Ground-state positivity for the transverse-field Ising model on a tree of six sites

Each site has a spin ½ with Pauli matrices X, Y, Z, and a string is a product of these. Without a trial state, bound ⟨O⟩ from below in every ground state, for
  (a) H = −3Z₁Z₂ − 3Z₂Z₃ − 3Z₂Z₄ − 3Z₄Z₅ − 3Z₄Z₆ − 4X₁ − 4X₂ − 4X₃ − 4X₄ − 4X₅ − 4X₆
    O = X₅
  (b) H = −3Z₁Z₂ − 3Z₂Z₃ − 3Z₂Z₄ − 3Z₄Z₅ − 3Z₄Z₆ − 4X₁ − 4X₂ − 4X₃ − 4X₄ − 4X₅ − 4X₆
    O = Z₄Z₆
  (c) H = −2Z₁Z₂ − 2Z₂Z₃ − Z₂Z₄ − 2Z₄Z₅ − 2Z₄Z₆ − X₁ − 2X₂ − X₃ − 2X₄ − X₅ − X₆
    O = X₃
  (d) H = −Z₁Z₂ − 3Z₂Z₃ − Z₂Z₄ − Z₄Z₅ − 3Z₄Z₆ − X₁ − X₂ − X₃ − X₄ − X₅ − X₆
    O = X₃

Lower bounds are rounded down. Percentages come from the rounded numbers as printed.

(a) No operator A can lower a ground state's energy E₀, so ⟨A†[H, A]⟩ = ⟨A†(H − E₀)A⟩ ≥ 0. Write Re for the Hermitian part. Squares have nonnegative means in any state. Take
  A₁ = 5Y₅ + 6iZ₅
    [H, A₁] = 30iZ₄X₅ − 40iZ₅ − 48Y₅
    Re(A₁†[H, A₁]) = −480 + 150Z₄Z₅ + 488X₅
  A₂ = 3X₅ − 4Z₄Z₅ + 5iZ₄Y₅
    A₂†A₂ = 50 − 30Z₄Z₅ − 40X₅
Let W = Re(A₁†[H, A₁]) + 5A₂†A₂, and compare it with O term by term:
operator | coefficient in W | in 288·O
X₅ | 488 + 5·(−40) = 288 | 288
Z₄Z₅ | 150 + 5·(−30) = 0 | 0
1 | −480 + 5·50 = −230 | 0
So 288·O = W + 230. As ⟨W⟩ ≥ 0, ⟨O⟩ ≥ 115/144 ≥ 0.7986.

Numerically (uncertified) the mean is 0.912, of which the bound proves 88%.

(b) A commutator with H has mean 0 in any eigenstate. Take
  A₁ = 3X₆ + iZ₄Y₆
    [H, A₁] = −18iZ₄Y₆ − 6X₆ − 8Y₄Y₆ + 8Z₄Z₆
    Re(A₁†[H, A₁]) = −36 + 60Z₄Z₆ + 8X₄ + 8X₆
  A₂ = 2 − 2X₄ − iZ₄Y₆
    A₂†A₂ = 9 − 8X₄ + 4Y₄Y₆
  i[H, Z₄Y₆]/2 = −3X₆ − 4Y₄Y₆ + 4Z₄Z₆, whose mean is 0
Let W = Re(A₁†[H, A₁]) + A₂†A₂ + (i[H, Z₄Y₆]/2):
operator | in W | in 64·O
Z₄Z₆ | 60 + 4 = 64 | 64
X₄ | 8 − 8 = 0 | 0
X₆ | 8 − 3 = 5 | 0
Y₄Y₆ | 4 − 4 = 0 | 0
1 | −36 + 9 = −27 | 0
So 64·O = W + 27 − 5X₆. As ⟨W⟩ ≥ 0 and no string's mean exceeds 1 in size, ⟨O⟩ ≥ (27 − 5)/64 = 11/32 ≥ 0.3437.

Numerically the mean is 0.400, of which the bound proves 86%.

(c) Take
  A₁ = 7Z₃ − 3iY₃
    [H, A₁] = 12Z₂X₃ + 14iY₃ − 6Z₃
    Re(A₁†[H, A₁]) = −84 + 36Z₂Z₃ + 116X₃
  A₂ = 10Y₃ + 5iZ₃ − 9iZ₂X₃
    A₂†A₂ = 206 − 100X₃ − 180Z₂Z₃
Let W = 5Re(A₁†[H, A₁]) + A₂†A₂:
operator | in W | in 480·O
X₃ | 5·116 − 100 = 480 | 480
Z₂Z₃ | 5·36 − 180 = 0 | 0
1 | 5·(−84) + 206 = −214 | 0
So 480·O = W + 214. Thus ⟨O⟩ ≥ 107/240 ≥ 0.4458.

Numerically the mean is 0.637, of which the bound proves 70%.

(d) Take
  A₁ = Y₃ + 3iZ₃
    [H, A₁] = 6iZ₂X₃ − 2iZ₃ − 6Y₃
    Re(A₁†[H, A₁]) = −12 + 6Z₂Z₃ + 20X₃
Let W = Re(A₁†[H, A₁]):
operator | in W | in 20·O
X₃ | 20 | 20
Z₂Z₃ | 6 | 0
1 | −12 | 0
So 20·O = W + 12 − 6Z₂Z₃. Thus ⟨O⟩ ≥ (12 − 6)/20 = 3/10 = 0.3.

Numerically the mean is 0.393, of which the bound proves 76%.